Solvable potentials from below for a Coulomb-plus-linear potential in three dimensions

(a) A particle in three dimensions has H = −∇² + V with V = r/4 − 1/r (ħ²/2m = 1). E₀ < E₁ < … are its levels with angular momentum ℓ = 1. Bound the first levels from below, each by its own solvable potential, and enclose the spacing E₁ − E₀.
(b) As in (a), with V = r/4 − 2/r.
(c) As in (a), with V = r/4 − 10/r.

Bounds are rounded outwards (lower ones down, upper ones up). Percentages and bounds on E₁ − E₀ come from the rounded numbers as printed.

(a) Writing ψ = rYf(r), with Y a spherical harmonic, makes f a radial function in 5 dimensions, with ∇²f = f″ + 4f′/r and weight r⁴.

By the min–max principle, V ≥ V₀ + C everywhere puts each level at least C above the matching level of V₀. The best V₀ can differ for each n.

Level n = 0. The Coulomb potential V₀ = −8/(3r) has levels eₙ = −16/(9(n + 2)²). Since
  r(V − V₀ − 40/31) = r²/4 − 40r/31 + 5/3 = (1/4)(r − 80/31)² + 5/2883 ≥ 0
min–max gives E₀ ≥ −4/9 + 40/31 = 236/279.

Level n = 1. The Coulomb potential V₀ = −4/r has levels eₙ = −4/(n + 2)². Since
  r(V − V₀ − 12/7) = r²/4 − 12r/7 + 3 = (1/4)(r − 24/7)² + 3/49 ≥ 0
min–max gives E₁ ≥ −4/9 + 12/7 = 80/63.

Level n = 2. The Coulomb potential V₀ = −8/r has levels eₙ = −16/(n + 2)². Since
  r(V − V₀ − 21/8) = r²/4 − 21r/8 + 7 = (1/4)(r − 21/4)² + 7/64 ≥ 0
min–max gives E₂ ≥ −1 + 21/8 = 13/8.

Upper bounds. The eigenvalues of H on any two-dimensional subspace, its Ritz values, lie above E₀ and E₁ in turn. Take φ = r e^(−r) and the orthogonal χ = (r − 7/2)φ. Matrix elements are taken as (g, Hh) = ∫(g′h′ + Vgh). Averaging over the normalized φ², ⟨rⁿ⁺¹⟩/⟨rⁿ⟩ = (n + 7)/2, so ⟨1/r²⟩ = 2/15, ⟨1/r⟩ = 1/3, ⟨r⟩ = 7/2, ⟨r²⟩ = 14 and ⟨r³⟩ = 63. Then
  (φ, Hφ) = ⟨r/4 + 1 − 3/r + 1/r²⟩ = 7/8 + 1 − 1 + 2/15 = 121/120
  (φ, Hχ) = ⟨r²/4 + r/8 − 15/2 + 25/(2r) − 7/(2r²)⟩ = 7/2 + 7/16 − 15/2 + 25/6 − 7/15 = 11/80
  (χ, Hχ) = ⟨r³/4 − 3r²/4 − 143r/16 + 177/4 − 203/(4r) + 49/(4r²)⟩ = 63/4 − 21/2 − 1001/32 + 177/4 − 203/12 + 49/30 = 1409/480
  ‖χ‖² = ⟨r² − 7r + 49/4⟩ = 14 − 49/2 + 49/4 = 7/4
The Ritz values solve (E − 121/120)(E − 1409/840) = 121/11200, so E₀ ≤ 47/35 − √((281/840)² + 121/11200) < 1.00 and E₁ ≤ 47/35 + √((281/840)² + 121/11200) < 1.70.

So 0.84 ≤ E₀ ≤ 1.00 and 1.26 ≤ E₁ ≤ 1.70, which gives 0.26 ≤ E₁ − E₀ ≤ 0.86. Numerically (not certified) the levels are 0.987, 1.668 and 2.234, so the lower bounds 0.84, 1.26 and 1.62 miss by 22%, 60% and 90% of the first spacing.

(b) Level n = 0. The Coulomb potential V₀ = −16/(5r) has levels eₙ = −64/(25(n + 2)²). Since
  r(V − V₀ − 12/11) = r²/4 − 12r/11 + 6/5 = (1/4)(r − 24/11)² + 6/605 ≥ 0
min–max gives E₀ ≥ −16/25 + 12/11 = 124/275.

Level n = 1. The Coulomb potential V₀ = −6/r has levels eₙ = −9/(n + 2)². Since
  r(V − V₀ − 2) = r²/4 − 2r + 4 = (1/4)(r − 4)² ≥ 0
min–max gives E₁ ≥ −1 + 2 = 1.

Level n = 2. The Coulomb potential V₀ = −8/r has levels eₙ = −16/(n + 2)². Since
  r(V − V₀ − 12/5) = r²/4 − 12r/5 + 6 = (1/4)(r − 24/5)² + 6/25 ≥ 0
min–max gives E₂ ≥ −1 + 12/5 = 7/5.

Upper bounds. Take φ = r^(2/3) e^(−r) and the orthogonal χ = (r − 19/6)φ. Averaging over the normalized φ², ⟨rⁿ⁺¹⟩/⟨rⁿ⟩ = (3n + 19)/6, so ⟨1/r²⟩ = 9/52, ⟨1/r⟩ = 3/8, ⟨r⟩ = 19/6, ⟨r²⟩ = 209/18 and ⟨r³⟩ = 5225/108. Then
  (φ, Hφ) = ⟨r/4 + 1 − 10/(3r) + 4/(9r²)⟩ = 19/24 + 1 − 5/4 + 1/13 = 193/312
  (φ, Hχ) = ⟨r²/4 + 5r/24 − 15/2 + 35/(3r) − 38/(27r²)⟩ = 209/72 + 95/144 − 15/2 + 35/8 − 19/78 = 121/624
  (χ, Hχ) = ⟨r³/4 − 7r²/12 − 1319r/144 + 161/4 − 2185/(54r) + 361/(81r²)⟩ = 5225/432 − 1463/216 − 25061/864 + 161/4 − 2185/144 + 361/468 = 8101/3744
  ‖χ‖² = ⟨r² − 19r/3 + 361/36⟩ = 209/18 − 361/18 + 361/36 = 19/12
The Ritz values solve (E − 193/312)(E − 8101/5928) = 14641/616512, so E₀ ≤ 1471/1482 − √((739/1976)² + 14641/616512) < 0.59 and E₁ ≤ 1471/1482 + √((739/1976)² + 14641/616512) < 1.40.

So 0.45 ≤ E₀ ≤ 0.59 and 1.00 ≤ E₁ ≤ 1.40, which gives 0.41 ≤ E₁ − E₀ ≤ 0.95. Numerically (not certified) the levels are 0.584, 1.372 and 1.990, so the lower bounds 0.45, 1.00 and 1.40 miss by 17%, 47% and 75% of the first spacing.

(c) Level n = 0. The Coulomb potential V₀ = −152/(15r) has levels eₙ = −5776/(225(n + 2)²). Since
  r(V − V₀ − 9/25) = r²/4 − 9r/25 + 2/15 = (1/4)(r − 18/25)² + 7/1875 ≥ 0
min–max gives E₀ ≥ −1444/225 + 9/25 = −1363/225.

Level n = 1. The Coulomb potential V₀ = −32/(3r) has levels eₙ = −256/(9(n + 2)²). Since
  r(V − V₀ − 4/5) = r²/4 − 4r/5 + 2/3 = (1/4)(r − 8/5)² + 2/75 ≥ 0
min–max gives E₁ ≥ −256/81 + 4/5 = −956/405.

Level n = 2. The Coulomb potential V₀ = −12/r has levels eₙ = −36/(n + 2)². Since
  r(V − V₀ − 7/5) = r²/4 − 7r/5 + 2 = (1/4)(r − 14/5)² + 1/25 ≥ 0
min–max gives E₂ ≥ −9/4 + 7/5 = −17/20.

Upper bounds. Take φ = e^(−7r/4) and the orthogonal χ = (r − 10/7)φ. Averaging over the normalized φ², ⟨rⁿ⁺¹⟩/⟨rⁿ⟩ = 2(n + 5)/7, so ⟨1/r⟩ = 7/8, ⟨r⟩ = 10/7, ⟨r²⟩ = 120/49 and ⟨r³⟩ = 240/49. Then
  (φ, Hφ) = ⟨r/4 + 49/16 − 10/r⟩ = 5/14 + 49/16 − 35/4 = −597/112
  (φ, Hχ) = ⟨r²/4 + 303r/112 − 129/8 + 100/(7r)⟩ = 30/49 + 1515/392 − 129/8 + 25/2 = 167/196
  (χ, Hχ) = ⟨r³/4 + 263r²/112 − 4261r/196 + 1143/28 − 1000/(49r)⟩ = 60/49 + 3945/686 − 21305/686 + 1143/28 − 125/7 = −219/196
  ‖χ‖² = ⟨r² − 20r/7 + 100/49⟩ = 120/49 − 200/49 + 100/49 = 20/49
The Ritz values solve (E + 597/112)(E + 219/80) = 27889/15680, so E₀ ≤ −2259/560 − √((363/280)² + 27889/15680) < −5.89 and E₁ ≤ −2259/560 + √((363/280)² + 27889/15680) < −2.17.

So −6.06 ≤ E₀ ≤ −5.89 and −2.37 ≤ E₁ ≤ −2.17, which gives 3.52 ≤ E₁ − E₀ ≤ 3.89. Numerically (not certified) the levels are −6.003, −2.181 and −0.534, so the lower bounds −6.06, −2.37 and −0.85 miss by 1.5%, 4.9% and 8.3% of the first spacing.